Spin conditions in density-matrix bounds: CH₃SiH₂⁻ with Si–C at 2.9 Å, (6e, 6o)

The model geometry is Cs, with these bond lengths in Å: Si–C 1.99; C–H1 1.10; C–H2, C–H3 1.10; Si–H4, Si–H5 1.56. Angles: H1–C–Si 115°, H2–C–Si 110°, H4–Si–C 96°. Dihedrals: H1–C–Si–H4 47°, H2–C–Si–H4 168°, H3–C–Si–H4 −74°. From there Si–C is set to 2.9 Å, the pieces moving rigidly. H is the Coulomb Hamiltonian of 6 electrons in the 6 natural orbitals of a CASSCF/cc-pVDZ solution, averaged equally over ³A′ and ¹A′, with 10 inner orbitals (8 a′, 2 a″) kept full. This finite model is defined by its integrals in double precision, and its lower bounds say nothing about the continuum.

Orbitals (Cs labels; main atomic weights):
1 (a′): σ(C–H2, C–H3); H2/H3 1s 45%, C 2p 27%
2 (a″): σ(C–H2, C–H3); C 2p 53%, H2/H3 1s 47%
3 (a′): σ(Si–C); C 2p 50%, Si 3p 39%
4 (a′): σ*(Si–C); Si 3p 60%, C 2p 27%
5 (a″): σ*(C–H2, C–H3); H2/H3 1s 51%, C 2p 42%
6 (a′): σ*(C–H2, C–H3); H2/H3 1s 51%, C 2p 23%

The determinant Φ with occupations |221100⟩ and unpaired spins up lies at −329.5366 hartree. E is H's lowest triplet eigenvalue, in millihartree (mEh) from there, and −E will be called the correlation energy. How much does each way of imposing the spin tighten the lower bound, and can the bounds order the triplet and the singlet of this H?

Energy bounds are rounded outwards (lower ones down, upper ones up). The gaps and percentages that follow come from the printed numbers.

⟨H⟩ is linear in the one- and two-electron density matrices (the moments), so its minimum under conditions that every state obeys is a lower bound, here certified in interval arithmetic. The minimizing moments are called the optimum. With annihilators a, occupations n = a†a and their total N, ⟨B†B⟩ ≥ 0 for any linear combination B of monomials aa (D), a†a† (Q) or a†a (G). For aaa (T1) or a†aa (T2), the three-electron terms cancel in ⟨B†B + BB†⟩ ≥ 0. T2′ is ⟨B†B + CC†⟩ ≥ 0, where C is of type a†aa and B adds single annihilators to it.

Full CI (93 ³A′ functions) gives a state Ψ with the leading weights |221100⟩ 0.978, |111111⟩ 0.0078, |201120⟩ 0.0049, |021102⟩ 0.0037, |201102⟩ 0.0015, |211110⟩ 0.00094 and occupations 1.982, 1.976, 1.000, 1.000, 0.021, 0.020. Ψ proves E ≤ −36.408 and is numerically exact, so a lower bound's gap to that is its own slack. The lowest singlet (¹A′, led by |222000⟩ 0.906, |220200⟩ 0.070) is at most −120.295, the lowest quintet (⁵A′, led by |211110⟩ 0.753, |121101⟩ 0.234) is at most 575.8 and the lowest septet (⁷A′, led by |111111⟩ 1.00) is at most 1231.2.

With only ⟨X(N − 6)⟩ = 0, for X = 1 or a†a, every spin is admitted, so the singlet caps the bound at −120.295. ⟨X(S_z − 1)⟩ = 0 admits every S ≥ 1. ⟨S²⟩ = 2 on spin-averaged moments admits mixtures, such as 5/6 singlet and 1/6 septet (5/6×0 + 1/6×12 = 2). Those trial states give 5/6×(−120.295) + 1/6×1231.2 ≈ 105.0, which is above E, so this mixture does no harm. One can also fix ⟨S²⟩ together with any S_z of the triplet. In the top component, S_z = 1, which is Ψ's and has 4 ↑ and 2 ↓ electrons, ⟨S₋S₊⟩ = 2 − 1×2 = 0, so ⟨XS₊⟩ = 0 as well.

Lower bounds on E, with gaps over the correlation energy:
imposed | moments | DQG | DQG+T1 | DQG+T1+T2′ | seconds | ⟨S²⟩ at DQG
no spin | 204 | −125.2 (244%) | −121.4 (233%) | −120.5 (231%) | 0.2/0.3/1.3 | 0.00
S², averaged | 204 | −44.68 (23%) | −37.026 (1.7%) | −36.595 (0.51%) | 0.2/0.4/1.4 | 2.00
S_z = 1 alone | 500 | −38.024 (4.4%) | −36.488 (0.22%) | −36.416 (0.022%) | 0.6/1.2/5.1 | 2.00
S², S_z = 0 | 500 | −44.07 (21%) | −36.969 (1.5%) | −36.543 (0.37%) | 0.4/0.9/4.4 | 2.00
S², S_z = 1, S₊ | 500 | −38.000 (4.4%) | −36.487 (0.22%) | −36.415 (0.019%) | 0.5/0.8/4.2 | 2.00

The top component closes 81% of the averaged DQG gap. In a true triplet, the projection theorem gives that component's n↑, n↓ = n/2 ± 1/2 ⟨s·S⟩ for an orbital with occupation n and spin s. At the DQG optima (uncertified):
orbital | n↑, n↓ in Ψ | top component | averaged n | averaged ⟨s·S⟩ | implied n↑, n↓
1 | 0.991, 0.990 | 0.991, 0.989 | 1.975 | 0.008 | 0.992, 0.984
2 | 0.989, 0.988 | 0.988, 0.987 | 1.969 | 0.013 | 0.991, 0.978
3 | 0.999, 0.001 | 0.999, 0.002 | 1.037 | 0.978 | 1.008, 0.030
4 | 0.999, 0.001 | 0.999, 0.001 | 0.963 | 0.979 | 0.971, −0.008
5 | 0.012, 0.010 | 0.013, 0.011 | 0.030 | 0.013 | 0.022, 0.009
6 | 0.010, 0.010 | 0.011, 0.010 | 0.026 | 0.009 | 0.018, 0.009
No triplet has n₃↑ = 1.008 or n₄↓ = −0.008.

Even in the top component, the DQG optimum violates T1, for example on orbitals 1, 2 [σ(C–H2, C–H3)] and 6 [σ*(C–H2, C–H3)]. Take B₁ = a₆↑a₂↓a₂↑ and B₂ = a₆↑a₁↓a₁↑ (braces are anticommutators).
rounded mean of | Ψ | DQG
{B₁†, B₁} = n₂↑n₂↓n₆↑ + (1−n₂↑)(1−n₂↓)(1−n₆↑) = 1 − n₂↑ − n₂↓ − n₆↑ + n₂↑n₂↓ + n₂↑n₆↑ + n₂↓n₆↑ | 0.0096 | 0.0100
{B₂†, B₂} = n₁↑n₁↓n₆↑ + (1−n₁↑)(1−n₁↓)(1−n₆↑) | 0.0025 | 0.0001
{B₁†, B₂} = [n₆↑ + (1−n₆↑)]a†₂↑a†₂↓a₁↓a₁↑ = a†₂↑a†₂↓a₁↓a₁↑ | 0.0042 | 0.0039
In the last column the cross term's size exceeds the Cauchy–Schwarz limit √(0.0100×0.0001) = 0.0010. For B = B₁ − 2B₂, ⟨B†B + BB†⟩ = 0.0100 + 4×0.0001 − 4×0.0039 = −0.0052, against 0.0028 in Ψ. Alone, this 2×2 block gives E ≥ −37.881, closing 7.5% of the gap.

There too, the DQG optimum violates T2, for example on orbitals 1 [σ(C–H2, C–H3)] and 5, 6 [σ*(C–H2, C–H3)]. Take B₁ = a†₆↓a₅↑a₁↓ and B₂ = a†₅↓a₆↑a₁↓.
rounded mean of | Ψ | DQG
{B₁†, B₁} = n₁↓n₅↑(1−n₆↓) + (1−n₁↓)(1−n₅↑)n₆↓ = n₆↓ + n₁↓n₅↑ − n₁↓n₆↓ − n₅↑n₆↓ | 0.0108 | 0.0118
{B₂†, B₂} = n₁↓(1−n₅↓)n₆↑ + (1−n₁↓)n₅↓(1−n₆↑) | 0.0030 | 0.0001
{B₁†, B₂} = −[n₁↓ + (1−n₁↓)]a†₅↑a†₅↓a₆↓a₆↑ = −a†₅↑a†₅↓a₆↓a₆↑ | −0.0042 | −0.0039
In the last column the cross term's size exceeds the Cauchy–Schwarz limit √(0.0118×0.0001) = 0.0011. For B = B₁ + 2B₂, ⟨B†B + BB†⟩ = 0.0118 + 4×0.0001 − 4×0.0039 = −0.0034, against 0.0060 in Ψ. Alone, this 2×2 block gives E ≥ −37.957, closing 2.7% of the gap.

With averaged moments, the DQG optimum violates T1, for example on orbitals 1, 2 [σ(C–H2, C–H3)], 4 [σ*(Si–C)] and 5, 6 [σ*(C–H2, C–H3)]. Take B₁ = a₅↑a₄↓a₂↑ and B₂ = a₆↑a₄↓a₁↑.
rounded mean of | averaged Ψ | DQG
{B₁†, B₁} = n₂↑n₄↓n₅↑ + (1−n₂↑)(1−n₄↓)(1−n₅↑) = 1 − n₂↑ − n₄↓ − n₅↑ + n₂↑n₄↓ + n₂↑n₅↑ + n₄↓n₅↑ | 0.0031 | −0.0007
{B₂†, B₂} = n₁↑n₄↓n₆↑ + (1−n₁↑)(1−n₄↓)(1−n₆↑) | 0.0028 | −0.0007
{B₁†, B₂} = [n₄↓ + (1−n₄↓)]a†₂↑a†₅↑a₆↑a₁↑ = a†₂↑a†₅↑a₆↑a₁↑ | 0.0023 | 0.0026
The last column's −0.0007 for B₁ is already impossible, and the cross term makes it worse. For B = B₁ − B₂, ⟨B†B + BB†⟩ = −0.0007 − 0.0007 − 2×0.0026 = −0.0066, against 0.0013 in the averaged Ψ.

The singlet is bounded with averaged moments and ⟨S²⟩ = 0. With the top component's bounds and the two trial energies, that encloses its height above the triplet.
conditions | singlet ≥ | at least | at most
DQG | −125.08 | −125.08 − (−36.408) = −88.672 | −120.295 − (−38.000) = −82.295
DQG+T1 | −121.235 | −121.235 − (−36.408) = −84.827 | −120.295 − (−36.487) = −83.808
DQG+T1+T2′ | −120.414 | −120.414 − (−36.408) = −84.006 | −120.295 − (−36.415) = −83.880
DQG proves that the singlet is the lower of the two in these orbitals, and the last rung pins the splitting to a width of 0.126, or 0.15% of the trial energies' difference.